Th²⁵⁺ with a weaker or stronger exclusion principle

The thorium ion Th²⁵⁺ has 65 electrons and a fixed nucleus, with H = Σᵢ(−½∇ᵢ² − 90/rᵢ) + W (continuum, nonrelativistic, atomic units), where W sums 1/rᵢⱼ over 2080 pairs. Suppose that the electrons were fermions with g spin states: g = 2 is the real case, and g = 65 has the same lowest energy as bosons. Bound the lowest energy E(g) for g = 1, 2, 3, 8, 12 and 65.

Bounds on energies and on their ratios are rounded outwards (lower ones down, upper ones up). Gaps and percentages come from the printed numbers.

Without W, shell n holds gn² particles at −4050/n²:

g | shell populations | Σ 1/(2n²) | E(g) ≥
1 | 1, 4, 9, 16, 25, 10 | 95/36 | −21375
2 | 2, 8, 18, 32, 5 | 41/10 | −33210
3 | 3, 12, 27, 23 | 167/32 | −42272
8 | 8, 32, 25 | 169/18 | −76050
12 | 12, 48, 5 | 221/18 | −99450
65 | 65 | 65/2 | −263250

Smearing the 65 electrons to Gaussians of width s lowers their repulsion, and their difference from a screening charge (charges q shaped like exp(−r²/a²)) has a positive Coulomb energy. Dropping that square gives Onsager's inequality W ≥ Σᵢu(rᵢ) − D, with u(r) = maxₛ[Σq erf(r/√(a² + s²))/r − 1/(√(2π)s)] and D = ΣΣqq′/√(π(a² + a′²)). That leaves independent electrons, whose lowest levels we add up. This holds for every g, with g(2l + 1) places in each level of −½∇² − 90/r + u.

For g = 1, (q, a) = (2.9, 0.032), (10.9, 0.11), (24.3, 0.3), (26.7, 0.67) gives D ≤ 4866.93 and, per electron, the lower bounds 1s −3744.36, 2s −751.39, 2p³ −741.77, 3s −242.64, 3p³ −236.84, 3d⁵ −225.49, 4s −93.25, 4p³ −89.92, 4d⁵ −83.43, 4f⁷ −74.11, 5s −41.15, 5p³ −39.33, 5d⁵ −35.82, 5f⁷ −30.82, 5g⁹ −24.57, 6s −21.73, 6p³ −20.80, 6d⁵ −19.02, 6f −16.58, so E(1) ≥ −11071.52 − 4866.93 ≥ −15939. Hartree–Fock for 1s 2s 2p³ 3s 3p³ 3d⁵ 4s 4p³ 4d⁵ 4f⁷ 5s 5p³ 5d⁵ 5f⁷ 5g⁹ 6s 6p³ 6d⁵ 6f gives E(1) ≤ −15761.

For g = 2, (q, a) = (2.2, 0.018), (7.5, 0.055), (18.3, 0.14), (36.2, 0.35) gives D ≤ 7740.52 (the unrounded sum of self-energies near 107, 408, 954, 1494 and cross terms near 322, 322, 256, 1030, 865, 1983) and, per electron, the lower bounds 1s² −3580.04, 2s² −643.08, 2p⁶ −624.37, 3s² −180.10, 3p⁶ −170.64, 3d¹⁰ −152.55, 4s² −62.66, 4p⁶ −58.22, 4d¹⁰ −49.83, 4f¹⁴ −38.15, 5s² −29.57, 5p³ −27.67, so E(2) ≥ −16751.19 − 7740.52 ≥ −24492. Hartree–Fock for [Kr] 4d¹⁰ 4f¹⁴ 5s² 5p³ gives E(2) ≤ −24113.

For g = 3, (q, a) = (2.4, 0.014), (8.2, 0.045), (24.8, 0.12), (29.8, 0.35) gives D ≤ 9900.35 and, per electron, the lower bounds 1s³ −3451.24, 2s³ −571.30, 2p⁹ −544.60, 3s³ −150.09, 3p⁹ −138.18, 3d¹⁵ −115.60, 4s³ −53.03, 4p⁹ −48.31, 4d¹¹ −39.83, so E(3) ≥ −21428.92 − 9900.35 ≥ −31330. Hartree–Fock for 1s³ 2s³ 2p⁹ 3s³ 3p⁹ 3d¹⁵ 4s³ 4p⁹ 4d¹¹ gives E(3) ≤ −30784.

For g = 8, (q, a) = (3.3, 0.0097), (5.2, 0.022), (27.1, 0.059), (29.1, 0.2) gives D ≤ 18268.75 and, per electron, the lower bounds 1s⁸ −3027.88, 2s⁸ −391.18, 2p²⁴ −338.73, 3s⁸ −94.47, 3p¹⁷ −79.84, so E(8) ≥ −37595.04 − 18268.75 ≥ −55864. Hartree–Fock for 1s⁸ 2s⁸ 2p²⁴ 3s⁸ 3p¹⁷ gives E(8) ≤ −54628.

For g = 12, (q, a) = (4.3, 0.009), (7.7, 0.02), (39.5, 0.066), (13, 0.16) gives D ≤ 25853.78 and, per electron, the lower bounds 1s¹² −2755.06, 2s¹² −284.38, 2p³⁶ −221.69, 3s⁵ −74.16, so E(12) ≥ −44824.92 − 25853.78 ≥ −70679. Hartree–Fock for 1s¹² 2s¹² 2p³⁶ 3s⁵ gives E(12) ≤ −68903.

For g = 65, (q, a) = (2.5, 0.0052), (17.3, 0.011), (31.5, 0.02), (13.6, 0.037) gives D ≤ 87769.27 (the unrounded sum of self-energies near 479, 10854, 19793, 1994 and cross terms near 4011, 4300, 1027, 26940, 6878, 11493) and, per electron, the lower bounds 1s⁶⁵ −1227.05, so E(65) ≥ −79758.25 − 87769.27 ≥ −167528. Hartree–Fock for 1s⁶⁵ gives E(65) ≤ −161172. By hand, 65 copies of exp(−ζr) with ζ = 90 − 5 × 64/16 = 70 give −65ζ²/2 ≤ −159250.

Each gap, split by evaluating the steps in the determinant, against its exchange and self-interaction energy X (uncertified):

g | gap | gap/upper bound's size | smearing loss | dropped square | the rest | X | gap/X
1 | 178 | 1.1% | 65 | 111 | 2 | 310 | 0.57
2 | 379 | 1.6% | 165 | 211 | 3 | 393 | 0.96
3 | 546 | 1.8% | 242 | 300 | 4 | 446 | 1.2
8 | 1236 | 2.3% | 542 | 684 | 10 | 618 | 2.0
12 | 1776 | 2.6% | 758 | 1006 | 12 | 736 | 2.4
65 | 6356 | 3.9% | 2469 | 3834 | 53 | 1358 | 4.7

Thomas–Fermi theory would make E proportional to g^(2/3), which ratios of the bounds can test.

g | (g/2)^(2/3) | E(g)/E(2), certified | that scaling is
1 | 0.630 | 0.643 to 0.662 | too small
3 | 1.310 | 1.256 to 1.300 | too large
8 | 2.520 | 2.230 to 2.317 | too large
12 | 3.302 | 2.813 to 2.932 | too large
65 | 10.184 | 6.580 to 6.948 | too large

So the exclusion principle costs Th²⁵⁺ between 136680 and 143415 hartree.